A donor in a square quantum well in a strong magnetic field

A unit charge sits at the origin, and the electron is kept to 0 < z < 1 by hard walls, with no image forces. In effective atomic units the nonrelativistic electron has H = ½(p + A)² − 25 − 1/r, with A = 25(−y, x, 0), so B = 50, and the lowest Landau level is at 0. In the 3D continuum, enclose E, the lowest level with L_z = 0.

Bounds, including those on constants and percentages, are rounded outwards (lower ones down, upper ones up), as are the least and greatest depths. Gaps and percentages come from the printed numbers.

Since 1/r ≤ 1/z, one-dimensional hydrogen gives E ≥ −1/2. Binding is measured from the empty well's lowest level, ½π² ≈ 4.93480.

The Landau level n costs 50n. Let Vₙ(z) be the attraction's element between levels 0 and n. A unit charge at the origin has V₀ = 5·g, with ζ = 5·|z| and g = √π exp(ζ²) erfc ζ. That peaks at √(25π) ≤ 8.87, where (Vₙ/V₀)² = 1/4, 9/64 and 25/256 for n = 1, 2, 3, and falls as 1/|z| − 0.02/|z|³. On n ≥ 1, a computed matrix norm gives 1/r ≤ 1.61n√B, so the attraction and E use at most 1.61/√50 + 4.9349/50 ≤ 0.33 of those levels' cost. Completing the square on them puts E between the lowest levels of the 1D wells V₀ and
  W = V₀ + Y/0.67,  Y = Σ Vₙχₙ over all n ≥ 1.
Freezing z gives χₙ = Vₙ/(50n), and Schur's test allows the smoothed χₙ = (50n + ½p_z²)⁻¹Vₙ, taken on the whole line. The table's Y is summed from unrounded Vₙ.
z | axial attraction | V₀ | V₁ | V₂ | frozen Y | smoothed Y
0 | ∞ | 8.86 | 4.43 | 3.3 | 0.69 | 0.35
0.05 | 20.0 | 6.83 | 2.59 | 1.6 | 0.18 | 0.14
0.1 | 10.0 | 5.46 | 1.59 | 0.83 | 0.060 | 0.064
0.2 | 5.00 | 3.79 | 0.684 | 0.25 | 0.010 | 0.014
0.4 | 2.50 | 2.26 | 0.185 | 0.036 | 7.0e-4 | 0.0011
1 | 1.00 | 0.981 | 0.0179 | 9.2e-4 | 6.4e-6 | 7.4e-6

The nodes of u″ = −q²u, q² = 2(depth + ε), count the levels below ε. Take ε = 2.63 with the frozen W's greatest depth in each step, and ε = 2.93 with V₀'s least. Start from u(0) = 0, and carry q and u′/u unrounded.
z | greatest | q | final u′/u | least | q | final u′/u
0 to 0.1 | 9.9 | 5.01 | 9.15 | 5.45 | 4.09 | 9.43
0.1 to 0.15 | 5.56 | 4.05 | 5.68 | 4.48 | 3.85 | 5.88
0.15 to 0.19 | 4.53 | 3.78 | 4.15 | 3.9 | 3.70 | 4.31
0.19 to 0.23 | 3.94 | 3.62 | 3.11 | 3.45 | 3.57 | 3.23
0.23 to 0.27 | 3.47 | 3.49 | 2.32 | 3.07 | 3.46 | 2.43
0.27 to 0.31 | 3.1 | 3.39 | 1.70 | 2.77 | 3.38 | 1.80
0.31 to 0.35 | 2.79 | 3.29 | 1.19 | 2.52 | 3.30 | 1.27
0.35 to 0.39 | 2.53 | 3.21 | 0.736 | 2.31 | 3.24 | 0.805
0.39 to 0.44 | 2.32 | 3.15 | 0.228 | 2.08 | 3.17 | 0.288
0.44 to 0.49 | 2.1 | 3.08 | −0.246 | 1.89 | 3.10 | −0.195
0.49 to 0.53 | 1.91 | 3.01 | −0.617 | 1.77 | 3.07 | −0.577
0.53 to 0.59 | 1.78 | 2.97 | −1.20 | 1.61 | 3.01 | −1.17
0.59 to 0.66 | 1.62 | 2.92 | −1.97 | 1.44 | 2.96 | −1.95
0.66 to 0.76 | 1.46 | 2.86 | −3.52 | 1.27 | 2.90 | −3.52
0.76 to 1 | 1.28 | 2.80 | −13900 | 0.981 | 2.80 | 7280 (after a node)
With 0 and 1 nodes, 2.63 ≤ E ≤ 2.93.

With fine steps, and χ₁ to χ_N smoothed and used in the trial f(z)(|0⟩ + Σχₙ|n⟩):
N | lower | upper | gap/binding | seconds
0 | 2.7928 | 2.7977 | 0.23% | 0.07
1 | 2.7919 | 2.7972 | 0.25% | 0.07
Relative gaps use the electron's binding energy at the best upper bound, 2.1376. The adiabatic approximation, which keeps V₀ alone, has its level between 2.7975 and 2.7977. So the fine steps account for a gap of at most 0.0094%, and that approximation misses between 0.014% and 0.23% of the binding. The binding energy is overstated 2.5 times by 1/r ≤ 1/z.

The adiabatic state has ⟨V₀⟩ ≈ 2.18, ⟨z⟩ ≈ 0.48 and √⟨z²⟩ ≈ 0.514 (uncertified), and rms distance from the axis √(2/50) ≈ 0.200.

Varying the lower wall's z at fixed width:
lower wall's z | lower | upper
0 | 2.7919 | 2.7972
−0.125 | 1.938 | 1.955
−0.25 | 0.818 | 0.851
−0.375 | −0.020 | 0.022
−0.5 | −0.310 | −0.264